Bose–Hubbard model on the square lattice at filling 1/2

Each site of the infinite square lattice holds any number of bosons, n = b†b. A site has 4 neighbours.
H = −Σ_⟨ij⟩ K_ij + Σ u_i, with K_ij = b_i†b_j + h.c. and u = 10n(n − 1).
Bound e, the lowest energy per site at mean density ⟨n⟩ = 1/2.

Bounds and percentage ranges are rounded outwards (lower ends down, upper ends up). Gaps and other percentages come from the printed numbers.

Anderson's bound writes H as a sum of overlapping cluster Hamiltonians h, each at least its lowest level. Single bonds need no chemical potential here. Each h conserves N = Σ n, so small N can be diagonalized (levels at or near the minimum are rounded down, to certified floors). For the tail of large N, h is bounded by a sum of one-site floors, since ±K_ij ≤ n_i + n_j.
A bond has h = −K₁₂ + ¼(u₁ + u₂). On |1, 1⟩, |2, 0⟩ (symmetrized) it is [0, −2; −2, 5]. For N = 0…2 the lowest levels are 0, −1.0001, −0.702. For whole n the floor is 2.5n² − 3.5n ≥ 3n − 4 on each end, so h ≥ 3N − 8, which is at least 1 from N = 3 on. So e ≥ 2 × (−1.0001) ≥ −2.001.

For the star of bonds around a site, let h be 0.52u + 0.54n at the centre, plus the mean of 0.48u + 0.5n − 2K over its 4 neighbours. For N = 0…6 the lowest levels are 0, −0.689, −0.9193, −0.9188, −0.684, 0.031, 1.958. For whole n the floor is 5.2n² − 6.66n ≥ 2n − 3.46 on the centre and 1.2n² − 1.575n ≥ 2n − 2.375 on each of 4 tips, so h ≥ 2N − 12.96, which is at least 1.04 from N = 7 on. The stars add up to H with u replaced by u + 1.04n, so e ≥ −0.52 − 0.9193 ≥ −1.440.

Trial states bound e from above. The best Gutzwiller product of one-site states that was found has probabilities P(0), P(1), … ≈ 0.510, 0.480, 0.010, <0.001, … with |⟨b⟩| = 0.59. From its unrounded amplitudes, on-site energy 0.202 and hopping −1.41 give e ≤ −1.208. Products of clusters of 2 sites, holding 1/4 of the bonds, give −1.226. Those of 4 sites, holding 1/2 of the bonds, give −1.247.

In the table, a cluster's bonds first have equal weights within a class, each with its share of its ends. Then each u, n and bond gets its own weight. The chemical potential is optimized for every entry. Sectors up to the listed N are certified one by one, on symmetric states, which hold the lowest level by Perron–Frobenius. A double star is a bond and every bond that touches it. 'With all neighbours' adds every adjacent site, and all bonds among them. Gaps from the reweighted bounds to −1.247 are relative to T = 1.44, the size of the hopping energy in the cluster product.
clusters | sites | N ≤ | states in the largest sector | e ≥ (equal) | e ≥ (reweighted) | gap | seconds
bonds | 2 | 24 | 13 | −2.001 | −2.001 | 52% | 0.1
4-rings | 4 | 6 | 16 | −1.575 | −1.575 | 23% | 0.06
stars | 5 | 8 | 53 | −1.440 | −1.440 | 13% | 0.2
two 4-rings on one bond | 6 | 9 | 518 | −1.474 | −1.451 | 14% | 0.6
double stars | 8 | 11 | 1425 | −1.419 | −1.397 | 10% | 1
bonds with all neighbours | 8 | 11 | 8334 | −1.417 | −1.394 | 10% | 2

Once averaged over the lattice's symmetries, a state has the same ⟨n⟩, ⟨u⟩ and ⟨K⟩ throughout each class, and reweighting exploits that. The optimum of the equally weighted bonds with all neighbours has these uncertified averages:
part | averages | its best share of the class's u or K
α: 2 sites of degree 4 | ⟨n⟩ = 0.50, ⟨u⟩ = 0.170 | 0.61
β: 2 sites of degree 1 | ⟨n⟩ = 0.49, ⟨u⟩ = 0.132 | 0.10
γ: 4 sites of degree 2 | ⟨n⟩ = 0.50, ⟨u⟩ = 0.154 | 0.29
1 bond α–α | ⟨K⟩ = 0.72 | 0.25
2 bonds α–β | ⟨K⟩ = 0.82 | 0.21
4 bonds α–γ | ⟨K⟩ = 0.75 | 0.48
2 bonds γ–γ | ⟨K⟩ = 0.86 | 0.06
After reweighting, ⟨u⟩ = 0.169 on sites and ⟨K⟩ = 0.78 on bonds. Leaving the weights of n, of u or of the bonds unoptimized gives −1.397, −1.403 or −1.417. With all weights free, also making equivalent sites agree on every P(n) up to n = 4 adds nothing visible. At the reweighted optimum (−1.394) the 8-site cluster has N = 4, and P(n) ≈ 0.509, 0.483, 0.008, <0.001, … on a site of degree 4, against 0.510, 0.481, 0.009, <0.001, … in the cluster product. Thus −1.394 ≤ e ≤ −1.247, and the Gutzwiller bound is too high by 2.7% to 13% of T.

With the hopping scaled by s, using reweighted bonds with all neighbours:
s | e ≥ | Gutzwiller e ≤ | its largest |⟨b⟩|
1/4 | −0.312 | −0.262 | 0.53
1/2 | −0.651 | −0.551 | 0.55
3/4 | −1.012 | −0.867 | 0.57
5/4 | −1.793 | −1.571 | 0.61
3/2 | −2.206 | −1.954 | 0.63
2 | −3.065 | −2.766 | 0.65
As e is concave in s, the true hopping energy at s = 1 is at least (−3.065 + 1.247)/1 = −1.818 and at most (−1.247 + 0.312)/0.75 < −1.246.